The ground-state spin of Cu₁₂ as a triangular orthobicupola

All 12 sites are Cu²⁺ (s = 1/2). H = Σ J Sᵢ·Sⱼ over 24 bonds (model values, cm⁻¹):
J = 10 on the path 1–2–…–6, 1–6, 1–7, 1–10, 2–7, 2–10, 3–8, 3–11, 4–8, 4–11, 5–9, 5–12, 6–9, 6–12, 7–8, 7–9, 8–9, 10–11, 10–12, 11–12
Without diagonalizing, which total spin from 0 to 6 has the least energy E(S)? M is the total Sᶻ.

Bounds are rounded outwards (lower ones down, upper ones up) unless marked “about”. Differences and the percentage come from the printed bounds.

Lieb–Mattis fails on the loop 1–2–7–1, with its 3 antiferromagnetic bonds. A best collinear state turns 3, 4, 6, 7, 10 down and frustrates 1–2, 3–4, 5–9, 5–12, 8–9, 11–12, for an energy −60 + 2×15 = −30 and |M| = 1. Others tie with it at |M| = 0. A matrix-product state certifies E(0) ≤ −64.662. Any sector with a lower bound above that is out.

Split H − (185/6)M into solvable pieces, whose minima add up to a lower bound. S(A) sums the spins on the sites A, and a ⊗ b → c gives the sizes of two spins and of their sum. M′ is a piece's own M:
  10 S₁·S₆ − 10M′ is least at 1/2 ⊗ 1/2 → 0: 10×(−3/4) − 10×0 = −15/2; likewise S₂·S₃ and S₄·S₅
  (5/3) S₁·S(7,10) − (5/2)M′ is least at 1/2 ⊗ 1 → 1/2: (5/3)×(−1) − (5/2)×(1/2) = −35/12; likewise S₂·S(7,10), S₃·S(8,11), S₄·S(8,11), S₅·S(9,12) and S₆·S(9,12)
  (5/2) S(1,2,7)² − (15/2)M′ is least at spin 1/2: (5/2)×(3/4) − (15/2)×(1/2) = −15/8; likewise S(1,2,10)², S(3,4,8)², S(3,4,11)², S(5,6,9)² and S(5,6,12)²
  5 S(7,8,9)² − 15M′ is least at spin 1/2: 5×(3/4) − 15×(1/2) = −15/4; likewise S(10,11,12)²
  (10/3) S(1,2)·S(7,10) − (10/3)M′ is least at 1 ⊗ 1 → 0: (10/3)×(−2) − (10/3)×0 = −20/3; likewise S(3,4)·S(8,11) and S(5,6)·S(9,12)
Bonds in several pieces get their full J: 2×5 = 10 on 1–2; 5 + 10/3 + 5/3 = 10 on 1–7 (and bonds equivalent by symmetry). The pieces' fields total 10 + 2×15/2 + 10/3 + 5/2 = 185/6 on 1…6; 15 + 15/2 + 10/3 + 2×5/2 = 185/6 on 7…12. Subtract the squares' s(s+1) terms, 225/4. The sum is −3×15/2 − 6×35/12 − 6×15/8 − 2×15/4 − 3×20/3 − 225/4 = −135, so at M = S, E(S) ≥ −135 + (185/6)S. That reaches −64.662 at S ≈ 2.28, and excludes S ≥ 3.

A moment bound minimizes ⟨H⟩ requiring only ⟨O†O⟩ ≥ 0 for spin polynomials O of a given degree (at degree 3, scalars and vectors on connected sites), and that S² acts as S(S+1) in the moments used. Optimality adds two facts about a sector's lowest state: ⟨[H, Sᵢ·Sⱼ×Sₖ]⟩ = 0, and ⟨[O, [H, O]]⟩ ≥ 0 for O = Σ c Sᵢ·Sⱼ. Certified bounds on E(S) (costs are for S = 0), with a dash where one wasn't run:
S | multiplets | degree 1 (10 moments, <0.1 s) ≥ | degree 2 (162, 0.1 s) ≥ | + optimality (162, 0.2 s) ≥ | + degree 3 (889, 2 s) ≥ | trial ≤
0 | 132 | −111.843 | −66.064 | −65.622 | −64.726 | −64.662
1 | 297 | −106.467 | −61.004 | −60.408 | −59.205 | −57.587
2 | 275 | −95.711 | −49.299 | – | – | –
The spins not listed are already excluded.

Degree 1 removes none; degree 2 removes S = 1 and 2. E(0) is enclosed to 0.064 cm⁻¹ (0.099% of 64.662). So the ground state has S = 0. The lowest level of another spin lies between −59.205 + 64.662 = 5.457 and −57.587 + 64.726 = 7.139 cm⁻¹ higher. In H − hM, no higher spin crosses before h = 5.457 cm⁻¹, about 5.8 T at g = 2 (0.9337 cm⁻¹ per tesla).

Uncertified, symmetrized ⟨Sᵢ·Sⱼ⟩ at S = 0 in the last relaxation (trial state in brackets), for one bond of each symmetry class: 0.16 (0.17) on 1–2, −0.38 (−0.38) on 1–6, −0.39 (−0.40) on 1–7, −0.18 (−0.18) on 7–8.